The order of the low levels of C₂¹⁰⁺ at R = 0.2 bohr

Two electrons move in the continuum around fixed nuclei: C(1) and C(2) are a distance R apart, where R = 0.2. In atomic units Ĥ = h₁ + h₂ + 1/r₁₂, with h = −∇²/2 − 6/r_C(1) − 6/r_C(2). Energies omit the nuclear repulsion, 36/0.2 = 180. The point group is D∞h, of whose rotations about the z axis only multiples of 45° are used to sort the states. Levels are numbered 1¹Σg⁺, 2¹Σg⁺, … in each sector. How much of their order can be proved?

Bounds are rounded outwards (lower ones down, upper ones up). Gaps come from the printed numbers.

The states of h below −3.7 are counted by the eigenvalues above 1 of its Birman–Schwinger kernel. Expanding that in 1300 Sturmians, with a bound on the rest, shows that eigenvalue number 31 is at most 0.911, so there are only 30: 6×σg + 4×σu + 4×πu + 2×πg + 2×δg + δu + φu. Gaussian orbitals |i⟩ approximate those, and 2×σu + 2×πu + δg + πg + 2×σg more allow for correlation. Bounds on their residuals prove h ≥ Σ eᵢ|i⟩⟨i| − 3.7(1 − P), where P projects on all 42. These are the main ones used below, with their radius about the centre of charge and their e:

orbital | √⟨r²⟩ | e
1σg | 0.207 | −49.044
1σu | 0.388 | −21.191
1πu | 0.493 | −16.755
2σg | 0.659 | −14.699
2σu | 1.0 | −8.798
3σg | 0.91 | −8.157
1πg | 0.93 | −8.068
1δg | 0.95 | −7.864
2πu | 1.2 | −7.631
4σg | 1.4 | −6.973
3σu | 1.9 | −4.818

Without repulsion a configuration has its bare energy, the sum of its e. A state with an electron outside P is only known to lie above −49.044 − 3.7 = −52.744, a ceiling on every bound from these orbitals. Bazley's projection restores part of the repulsion: by Cauchy–Schwarz, 1/r₁₂ is at least the operator that is (Q r₁₂ Q)⁻¹ on a set Q of configurations and 0 elsewhere, so that replacement lowers every level. Here Q holds all 1764 products, and the true Ĥ in the same space gives upper bounds (26 s). Each gap is relative to the level's distance below the one-electron ion at −49.043.

level | leading configuration (uncertified) | its bare energy | lower | upper | gap
1¹Σg⁺ | (1σg)² over 99% | −49.044 − 49.044 = −98.088 | −93.537 | −93.199 | 0.77%
1³Σu⁺ | 1σg 1σu over 99% | −49.044 − 21.191 = −70.235 | −67.634 | −67.587 | 0.25%
1¹Σu⁺ | 1σg 1σu 98% | −49.044 − 21.191 = −70.235 | −66.755 | −66.511 | 1.4%
1³Πu | 1σg 1πu over 99% | −49.044 − 16.755 = −65.799 | −63.558 | −63.528 | 0.21%
1¹Πu | 1σg 1πu 99% | −49.044 − 16.755 = −65.799 | −63.210 | −63.104 | 0.75%
1³Σg⁺ | 1σg 2σg over 99% | −49.044 − 14.699 = −63.743 | −61.998 | −61.976 | 0.17%
2¹Σg⁺ | 1σg 2σg 99% | −49.044 − 14.699 = −63.743 | −61.730 | −61.629 | 0.80%
2³Σu⁺ | 1σg 2σu 98% | −49.044 − 8.798 = −57.842 | −56.607 | −56.581 | 0.34%
2¹Σu⁺ | 1σg 2σu 97% | −49.044 − 8.798 = −57.842 | −56.465 | −56.387 | 1.1%
2³Σg⁺ | 1σg 3σg 98% | −49.044 − 8.157 = −57.201 | −55.933 | −55.881 | 0.76%
3¹Σg⁺ | 1σg 3σg 98% | −49.044 − 8.157 = −57.201 | −55.922 | −55.864 | 0.85%
1³Πg | 1σg 1πg 98% | −49.044 − 8.068 = −57.112 | −55.862 | −55.815 | 0.69%
1¹Πg | 1σg 1πg 98% | −49.044 − 8.068 = −57.112 | −55.853 | −55.802 | 0.75%
1³Δg | 1σg 1δg 98% | −49.044 − 7.864 = −56.908 | −55.699 | −55.660 | 0.59%
1¹Δg | 1σg 1δg 98% | −49.044 − 7.864 = −56.908 | −55.693 | −55.651 | 0.64%
2³Πu | 1σg 2πu 98% | −49.044 − 7.631 = −56.675 | −55.579 | −55.562 | 0.26%
2¹Πu | 1σg 2πu 97% | −49.044 − 7.631 = −56.675 | −55.497 | −55.452 | 0.70%
3³Σg⁺ | 1σg 4σg 98% | −49.044 − 6.973 = −56.017 | −55.095 | −55.068 | 0.45%
4¹Σg⁺ | 1σg 4σg 97% | −49.044 − 6.973 = −56.017 | −55.021 | −54.963 | 0.98%
3³Σu⁺ | 1σg 3σu 98% | −49.044 − 4.818 = −53.862 | −53.166 | −53.111 | 1.4%
3¹Σu⁺ | 1σg 3σu 97% | −49.044 − 4.818 = −53.862 | −53.116 | −53.019 | 2.4%

The same calculation puts every other level at −52.912 or above, so exactly 7·1 + 4·2 + 6·3 + 4·6 = 57 states lie lower, counting each level's spin and spatial degeneracy. The proved order is 1¹Σg⁺ < 1³Σu⁺ < 1¹Σu⁺ < 1³Πu < 1¹Πu < 1³Σg⁺ < 2¹Σg⁺ < 2³Σu⁺ < 2¹Σu⁺ < {2³Σg⁺, 3¹Σg⁺} < {1³Πg, 1¹Πg} < {1³Δg, 1¹Δg} < 2³Πu < 2¹Πu < 3³Σg⁺ < 4¹Σg⁺ < {3³Σu⁺, 3¹Σu⁺}, with overlapping enclosures in braces.

Separate Temple–Lehmann bounds with correlated Gaussians narrow 1¹Σg⁺ to [−93.2077887, −93.2077794], 1³Σu⁺ to [−67.589838, −67.589645], 1¹Σu⁺ to [−66.5232540, −66.5231715] and 2¹Σg⁺ to [−61.64216, −61.64203].

Where one configuration makes up at least half of both a triplet and a singlet of the same symmetry, the best of these enclosures test Hund's rule. The means are those of the pure configuration in each spin:

configuration | levels | ⟨r₁₂⟩ | ⟨1/r₁₂⟩ | singlet − triplet | lower level
1σg 1σu | 1³Σu⁺, 1¹Σu⁺ | 0.441, 0.357 | 2.69, 3.90 | [1.0663910, 1.0666665] | triplet
1σg 1πu | 1³Πu, 1¹Πu | 0.514, 0.468 | 2.32, 2.82 | [0.318, 0.454] | triplet
1σg 2σg | 1³Σg⁺, 2¹Σg⁺ | 0.648, 0.637 | 1.80, 2.18 | [0.33384, 0.35597] | triplet
1σg 2σu | 2³Σu⁺, 2¹Σu⁺ | 0.970, 0.963 | 1.29, 1.50 | [0.116, 0.220] | triplet
1σg 3σg | 2³Σg⁺, 3¹Σg⁺ | 0.873, 0.872 | 1.36, 1.39 | [−0.041, 0.069] | undecided
1σg 1πg | 1³Πg, 1¹Πg | 0.885, 0.885 | 1.34, 1.36 | [−0.038, 0.060] | undecided
1σg 1δg | 1³Δg, 1¹Δg | 0.914, 0.913 | 1.29, 1.30 | [−0.033, 0.048] | undecided
1σg 2πu | 2³Πu, 2¹Πu | 1.12, 1.11 | 1.14, 1.26 | [0.065, 0.127] | triplet
1σg 4σg | 3³Σg⁺, 4¹Σg⁺ | 1.31, 1.30 | 0.962, 1.07 | [0.047, 0.132] | triplet
1σg 3σu | 3³Σu⁺, 3¹Σu⁺ | 1.80, 1.80 | 0.735, 0.809 | [−0.005, 0.147] | undecided